Grand potential of free fermions on the medial trellis lattice with two types of bond at T = 1

The infinite medial trellis lattice has sites A to E in each cell (r₁,r₂). With a bare letter meaning cell 0, the bonds of type 1 are the translates of A–B, A–B(1,0), B–C, B–C(−1,0), D–E and D–E(−1,0); those of type 2 are the translates of A–D(1,−1), A–E(0,−1), C–D and C–E. Spinless fermions hop with the one-particle matrix h, whose elements are −1 on type 1 and −2 on type 2, at zero chemical potential. With Boltzmann's constant 1, bound W = −T ln 2 − Ω, where Ω is the grand potential per site.

Bounds are rounded outwards (lower ones down, upper ones up), and the gaps between them come from the printed numbers.

Over h's eigenvalues ε, Ω = ⟨ε⟩/2 − T⟨ln 2cosh(ε/2T)⟩. So W is the mean of g(x) = ln cosh((1/2)√x) over the spectrum of x = h². As a sum of T ln(1 + x/ν²) over Matsubara frequencies ν, g has derivatives of alternating sign. The largest absolute row sum of h is 6, so x ≤ 36.

Summing the squares in a row of hᵏ gives the diagonal of h²ᵏ.
At A and C, h²: 2×2² + 2×1² = 10; h⁴: 10² + 2×4² + 5×2² + 4×1² = 156; h⁶: 2×32² + 2×14² + 2×12² + 4×8² + 8×4² + 6×2² = 3136.
At B, h²: 4×1² = 4; h⁴: 4² + 10×2² = 56; h⁶: 4×14² + 2×8² + 8×4² + 12×2² = 1088.
At D and E, h²: 2×2² + 2×1² = 10; h⁴: 10² + 2×4² + 8×2² + 2×1² = 166; h⁶: 2×32² + 2×19² + 16² + 2×12² + 2×8² + 6×4² + 8×2² + 2×1² = 3572.

For k = 0, 1, …, the moments mₖ = ⟨xᵏ⟩ begin 1, 44/5, 140, 14504/5, 347468/5, 9007544/5, 244434232/5, 6828709456/5. The means of (36 − x)xᵏ begin 136/5, 884/5, 10696/5, 174676/5, 3501304/5, 79837352/5.

A Gauss, Radau or Lobatto rule replaces the spectrum by a few weighted nodes with the same moments up to order K, fixing none, one or both ends of x's range as nodes. The others are the roots of a polynomial that is orthogonal under the weight which vanishes at those ends. The rule integrates a Hermite interpolant of g, whose remainder has one sign, so rules with a node at 0 give lower bounds and the others upper bounds.
K = 1: Lobatto gives (34/45) g(0) + (11/45) g(36), so W ≥ 0.564.
   Gauss gives g(44/5), so W ≤ 0.841.
K = 2: Radau gives (391/875) g(0) + (484/875) g(175/11), so W ≥ 0.729.
   Radau gives (272/295) g(13/2) + (23/295) g(36) ≈ 0.606 + 0.180, so W ≤ 0.786.
K = 3: Lobatto gives (935/2674) g(0) + 0.6114 g(2674/221) + 0.03896 g(36) ≈ 0 + 0.658 + 0.090, so W ≥ 0.748.
   Gauss, from the roots of 391x² − 10430x + 37044, gives 0.7488 g(4.219) + 0.25119 g(22.456) ≈ 0.3403 + 0.4232, so W ≤ 0.764.
K = 4: Radau, from the roots of 9261x² − 320987x + 2053849, gives 0.25596 g(0) + 0.60299 g(8.467) + 0.14105 g(26.19) ≈ 0 + 0.4913 + 0.2640, so W ≥ 0.7553.
   Radau, from the roots of 42075x² − 893792x + 2500573, gives 0.65081 g(3.3150) + 0.32804 g(17.928) + 0.021152 g(36) ≈ 0.23903 + 0.47182 + 0.04885, so W ≤ 0.7597.
K = 5: Lobatto, from the roots of x² − 30.6634x + 173.416, gives 0.2298 g(0) + 0.58495 g(7.4803) + 0.17503 g(23.183) + 0.01018 g(36) ≈ 0 + 0.4312 + 0.3015 + 0.0235, so W ≥ 0.7562.
   Gauss, from the roots of 2628517x³ − 108786160x² + 1054595483x − 1675179964, gives 0.46715 g(1.9696) + 0.429201 g(11.6555) + 0.103644 g(27.7618) ≈ 0.10665 + 0.44905 + 0.20174, so W ≤ 0.7575.

Gaps are relative to the last row's midpoint, W ≈ 0.757, and some odd K are skipped.
K | W ≥ | W ≤ | gap/W
6 | 0.75670 | 0.75709 | 0.052%
7 | 0.75677 | 0.75689 | 0.016%
8 | 0.756819 | 0.756855 | 0.0048%
10 | 0.7568318 | 0.7568355 | 0.00049%
12 | 0.75683302 | 0.75683339 | 4.9×10⁻⁵%
These rules and 20 exact moments took 0.2 s. The high-temperature series begins 11/10 − 35/48 + 1813/1800 − 1476739/806400 ≈ −0.4532, with growing terms from the second on. At K = 8, knowing only x ≤ 72 gives W ≤ 0.756871, and having no ceiling W ≤ 0.756888, which multiply the gap by 1.4 and 1.9.

The derivatives of ½√x tanh(√x/2T) and of √x alternate too. At K = 12, the first gives the energy −1.1509345 ≤ ⟨H − μN⟩ ≤ −1.1509299 per site, hence for the entropy s = (⟨H − μN⟩ − Ω)/T, 0.2990457 ≤ s ≤ 0.2990507. The second gives −1.306 ≤ Ω ≤ −1.284 at T = 0.